Temple's bound for H₇⁶⁺ as a centred pentagonal pyramid

Nucleus 1 (charge 1) is at (0,0,0); nuclei 2–6 (charge 1) are at height z = 0, 3 from the z axis, at azimuths 0°, 72°, …, 288°; nucleus 7 (charge 1) is at (0,0,3). They are held fixed. An electron in ℝ³, at distances r₁, …, r₇ from them, has H = −½Δ − 1/r₁ − … − 1/r₇ in atomic units. We enclose its ground energy E from a trial function's mean ⟨H⟩ and variance σ².

Bounds are rounded outwards (lower ones down, upper ones up), and gaps come from the printed numbers. Each basis's ⟨H⟩ and Eckart's numerator are rounded up, and ρ and Eckart's denominator down.

The point group C₅v makes the sites within {2–6} equivalent. The distances, which the sums use unrounded, are
site | to 1 | to 2 | to 3 | to 4 | to 5 | to 6 | to 7 | others' charge/distance, summed | ⟨H⟩ in its 1s orbital
1 | 0 | 3 | 3 | 3 | 3 | 3 | 3 | 2.00 | −2.48
2 | 3 | 0 | 3.53 | 5.71 | 5.71 | 3.53 | 4.24 | 1.49 | −1.98
7 | 3 | 4.24 | 4.24 | 4.24 | 4.24 | 4.24 | 0 | 1.51 | −2.01

The ground state has no node, so the group leaves it unchanged, and all trial functions below are invariant too. If ρ is at most the next level of that symmetry, then ⟨(H−E)(H−ρ)⟩ ≥ 0, so E ≥ ⟨H⟩ − σ²/(ρ − ⟨H⟩) once ⟨H⟩ < ρ. Birman–Schwinger with N Sturmian shells on each of the 7 sites and a bounded tail certifies these floors under the first three such levels:
N | lowest | second | third | time
2 | −4.51 | −4.51 | −4.50 | 40 ms
4 | −2.70 | −2.47 | −2.45 | 50 ms
6 | −2.55 | −2.09 | −2.04 | 60 ms
8 | −2.54 | −2.04 | −1.97 | 0.1 s
12 | −2.53 | −2.03 | −1.95 | 0.7 s
17 | −2.521 | −2.018 | −1.934 | 7.3 s
So take ρ = −2.02.

As a first trial function u, add up
2e^(−0.1r₁²) + 10e^(−0.5r₁²) + 6e^(−3r₁²);
e^(−0.5rᵢ²) + e^(−3rᵢ²) for i = 2–6;
e^(−0.5r₇²) + e^(−3r₇²).
With T = −½Δ and V = T − H, normalized u has ⟨T⟩ = 0.475, ⟨V⟩ = 2.961, ‖Tu‖² = 0.838, 2⟨Tu,Vu⟩ = 4.109 and ⟨V²⟩ = 9.725. So ⟨H⟩ is in [−2.486, −2.485] and σ² = ‖Hu‖² − ⟨H⟩² ≈ 0.838 − 4.109 + 9.725 − 6.179, from unrounded integrals, is at most 0.276, which gives E ≥ −2.486 − 0.276/0.465 ≥ −3.08.

Now give each site Gaussians with exponents 0.025×2.5ʲ, j = 0–31 for s, 1–10 for p, 1–6 for d and 2–4 for f, and keep their combinations of that symmetry; the interval integrals take 17 s. Temple uses the Ritz vector, and Lehmann's bound is Temple's maximized over the basis, which grows in j or in angular momentum, whichever gives the smaller σ². The split is the percentage of σ² within 0.12 of a site, from 0.12 to 1.2, and beyond 1.2 (uncertified).
basis | size | ⟨H⟩ | σ² ≤ | split | Temple | Lehmann | its gap/(−E)
s, j≤3 | 12 | −2.461 | 0.322 | 38/52/10 | −3.20 | −3.06 | 24%
s, j≤6 | 21 | −2.506 | 0.218 | 81/14/5 | −2.96 | −2.85 | 14%
s, j≤10 | 33 | −2.508 | 0.0581 | 69/13/18 | −2.63 | −2.62 | 4.4%
s, j≤15 | 48 | −2.5084 | 0.0223 | 21/33/46 | −2.555 | −2.546 | 1.5%
sp, j≤15 | 88 | −2.51909 | 0.00558 | 72/13/15 | −2.5303 | −2.5286 | 0.38%
sp, j≤20 | 103 | −2.51909 | 0.00215 | 28/34/38 | −2.5234 | −2.5218 | 0.11%
spd, j≤20 | 133 | −2.519424 | 0.000535 | 79/9/12 | −2.52050 | −2.52041 | 0.039%
spd, j≤25 | 148 | −2.519424 | 0.000165 | 31/30/39 | −2.51976 | −2.51969 | 0.011%
spdf, j≤25 | 166 | −2.519437 | 6.46×10⁻⁵ | 66/15/19 | −2.51957 | −2.51956 | 0.0049%
spdf, j≤31 | 184 | −2.5194373 | 2.63×10⁻⁵ | 16/36/48 | −2.519490 | −2.519478 | 0.0016%
In the last row Temple's bound is 2.63×10⁻⁵/0.499 ≈ 5.3×10⁻⁵ under ⟨H⟩, and beats the Sturmian floor −2.521.

Raising the top exponent from 6.1 to 238 divides σ² by 3.8 and lifts Temple's bound by 0.33, while the unrounded ⟨H⟩ moves by 0.002. A missing cusp costs variance in proportion to (charge × ψ)² at the site. The best ψ has |ψ| = 0.55 at {1}, |ψ| = 0.082 at {2–6} and |ψ| = 0.097 at {7}, which, counting every site, predicts shares of 87%, 10% and 3% (rounded to total 100%); within 0.12 of the sites, the row s, j≤6 has 88%, 10% and 2%. In the row sp, j≤20, Lehmann's vector cuts Temple's error, measured from −2.5194373, 1.7-fold although only 96% of it is the wanted state; 4% is the last row's second Ritz state, at −2.02.

Leaving out some of the 184 functions moves the two unrounded bounds as follows:
left out | ⟨H⟩ rises by | Lehmann falls by
j>10 | 6.1×10⁻⁶ | 0.066
exponents up to 0.0625 | 3.7×10⁻⁷ | 3.7×10⁻⁶
p | 0.0011 | 0.0061
d | 0.00030 | 0.0013
f | 1.3×10⁻⁵ | 0.00014
those on {1} | 0.049 | 0.078
those on {2–6} | 0.0085 | 0.0075
those on {7} | 0.0018 | 0.00067

The second level's floor from N = 2, −4.51, is under E itself and can't serve as ρ. With ρ = −2.47 from N = 4, Temple's last gap would be 0.00053 in place of 5.3×10⁻⁵. Ignoring symmetry, ρ couldn't exceed the first excited level, about −2.093 (uncertified), which would widen the gap at least 1.1-fold. Lehmann's method with two levels under ρ = −1.94 gives E ≥ −2.519473. Its floor for the second level of this symmetry, with the second Ritz value, puts that level in [−2.01597, −2.01565], which is [0.50346, 0.50383] above E. By Eckart's inequality, at most (⟨H⟩ − E)/(ρ − E) ≤ 3.6×10⁻⁵/0.499 ≤ 7.3×10⁻⁵ of the last Ritz vector's squared norm lies outside the true state. Altogether −2.519473 ≤ E ≤ −2.5194373.